Ising model on the edge-centred cubic lattice, with J₁, J₂ and J₃′

The infinite edge-centred cubic lattice consists of the integer points (x, y, z) with no odd coordinate (type A) or one (type B), with metric R² = x² + y² + z². Each site has a spin σ = ±1, and H = Σ J σᵢσⱼ, counting each pair once, with couplings labelled by symmetry class.

class | R² | example | pairs per site
1 | 1 | (0,0,0) to (1,0,0), A–B | 3/2
2 | 2 | (1,0,0) to (0,1,0), B–B | 3
3′ | 4 | (0,0,0) to (2,0,0), A–A | 3/4

Bound the ground-state energy per site, E₀, for (J₁, J₂, J₃′) = (3, 1, 1), (−2, 1, 1), (6, 1, 1) and (3, 1, −1).

With spatial averages C = ⟨σᵢσⱼ⟩, the energy per site is E = (3/2)J₁C₁ + 3J₂C₂ + (3/4)J₃′C₃′. An inequality that holds in every state of a small cluster can be averaged over all the cluster's symmetry images. That makes it a linear constraint on these moments in any configuration, periodic or not. Below, a, b, c, … are the values on a cluster's sites, in order, and brackets give the classes of their pairs. Each step adds a constraint that the last optimum violates, and minimizes E again. The steps were picked from a wider search, with the final certificate known.

For (3, 1, 1), E = (9/2)C₁ + 3C₂ + (3/4)C₃′. Term by term, E ≥ −33/4 at the moments (C₁, C₂, C₃′) = (−1, −1, −1).
On the right triangle a (0,0,0), b (1,0,0), c (0,1,0) [ab, ac in class 1; bc in 2], ⟨(a+b+c)²⟩ = 3 + 4C₁ + 2C₂ ≥ 1, as the sum is odd, so L₁ = 1 + 2C₁ + C₂ ≥ 0. It was −2 at the last optimum; now linear programming gives E ≥ −15/4 at (0, −1, −1).
On the equilateral triangle a (1,0,0), b (0,1,0), c (0,0,1) [all pairs in class 2], (a+b+c)² ≥ 1 gives L₂ = 1 + 3C₂ ≥ 0. It was −2; now E ≥ −13/4 at (−1/3, −1/3, −1).
On (0,0,0), (1,0,0), (2,0,0) [ab, bc in 1; ac in 3′], (a+b+c)² ≥ 1 gives L₃ = 1 + 2C₁ + C₃′ ≥ 0. It was −2/3; now E ≥ −11/4 at (−1/3, −1/3, −1/3).
The certificate is E + 11/4 = (3/2)L₁ + (1/2)L₂ + (3/4)L₃, in which no term is negative. From above, a search of periodic cells suggests σ = −1 only at (0,0,0), (0,1,0), (1,0,2), (0,1,2), with periods (2,0,0), (0,2,2), (0,2,−2) (8-site cell). Per cell 8 of 12, 16 of 24 and 4 of 6 pairs are antiparallel, which matches the optimum, so E₀ = −11/4.
Relative to the ordering energy (a uniformly random configuration’s energy minus this one’s), 11/4, the gap went 200%, 36%, 18%, 0, and dropping one constraint reopens it to 73% (L₁), 36% (L₂) or 18% (L₃). For general couplings the multipliers are (3J₁ − 3J₃′)/4 on L₁, (4J₂ + J₃′ − J₁)/4 on L₂ and 3J₃′/4 on L₃. Varying J₂ alone, the proof holds for J₂ ≥ 1/2. Below 1/2 the structure is beaten by σ = +1 on type A and σ = −1 on type B, with moments (−1, 1, 1).

For (−2, 1, 1), E = −3C₁ + 3C₂ + (3/4)C₃′. With L₁ to L₃, E ≥ −19/4 at (1, −1/3, −1).
On the sites of L₁, (b+c−a)² ≥ 1 gives L₄ = 1 − 2C₁ + C₂ ≥ 0. It was −4/3; now E ≥ −11/4 at (1/3, −1/3, −1).
On the sites of L₃, (a−b+c)² ≥ 1 gives L₅ = 1 − 2C₁ + C₃′ ≥ 0. It was −2/3; now E ≥ −9/4 at (1/3, −1/3, −1/3).
The certificate is E + 9/4 = (3/4)L₂ + (3/4)L₄ + (3/4)L₅. Take σ = −1 only at (0,0,0), (1,0,0), (0,0,1), (0,0,3), with periods (2,0,0), (0,2,2), (0,2,−2) (8-site cell). Per cell 4 of 12, 16 of 24 and 4 of 6 pairs are antiparallel, which matches the optimum, so E₀ = −9/4.
Relative to the ordering energy, 9/4, the gap went 111%, 22%, 0, and dropping one constraint reopens it to 67% (L₂), 44% (L₄) or 22% (L₅). The simpler choice of σ = +1 only where x ≡ 1 mod 2 (4-site cell) has moments (1/3, −1/3, 1), so the certificate's nonzero term is L₅ = 4/3, and it lies (3/4)·(4/3) = 1 above the lower bound.

For (6, 1, 1), E = 9C₁ + 3C₂ + (3/4)C₃′. With L₁ to L₅, E ≥ −21/4 at (−1, 1, 1).
The certificate is E + 21/4 = 3L₁ + (3/4)L₃ + (3/2)(1 + C₁). Take σ = +1 on type A and σ = −1 on type B. Per cell 6 of 6, 0 of 12 and 0 of 3 pairs are antiparallel, which matches the optimum, so E₀ = −21/4.
Relative to the ordering energy, 21/4, dropping one constraint reopens the gap to 76% (L₁) or 29% (L₃). As C₃′ = 1 + L₃ − 2(1 + C₁), and C₃′ ≤ 1 always, any configuration within ε of E₀ has 1 − (4/3)ε ≤ C₃′ ≤ 1.

For (3, 1, −1), E = (9/2)C₁ + 3C₂ − (3/4)C₃′. With L₁ to L₅, E ≥ −13/4 at (−1/3, −1/3, 1).
The certificate is E + 13/4 = (9/4)L₁ + (1/4)L₂ + (3/4)(1 − C₃′). Take σ = −1 only where x + z ≡ 0 mod 2 (4-site cell). Per cell 4 of 6, 8 of 12 and 0 of 3 pairs are antiparallel, which matches the optimum, so E₀ = −13/4.
Relative to the ordering energy, 13/4, dropping one constraint reopens the gap to 92% (L₁) or 15% (L₂). For general couplings the multipliers are 3J₁/4 on L₁, (4J₂ − J₁)/4 on L₂ and −3J₃′/4 on (1 − C₃′). Varying J₃′ alone, the proof holds for J₃′ ≤ 0. Above 0 the structure is beaten by σ = −1 only at (0,0,0), (0,1,0), (1,0,2), (0,1,2), with periods (2,0,0), (0,2,2), (0,2,−2) (8-site cell), with moments (−1/3, −1/3, −1/3).

The searches whose results were kept took 0.7 s.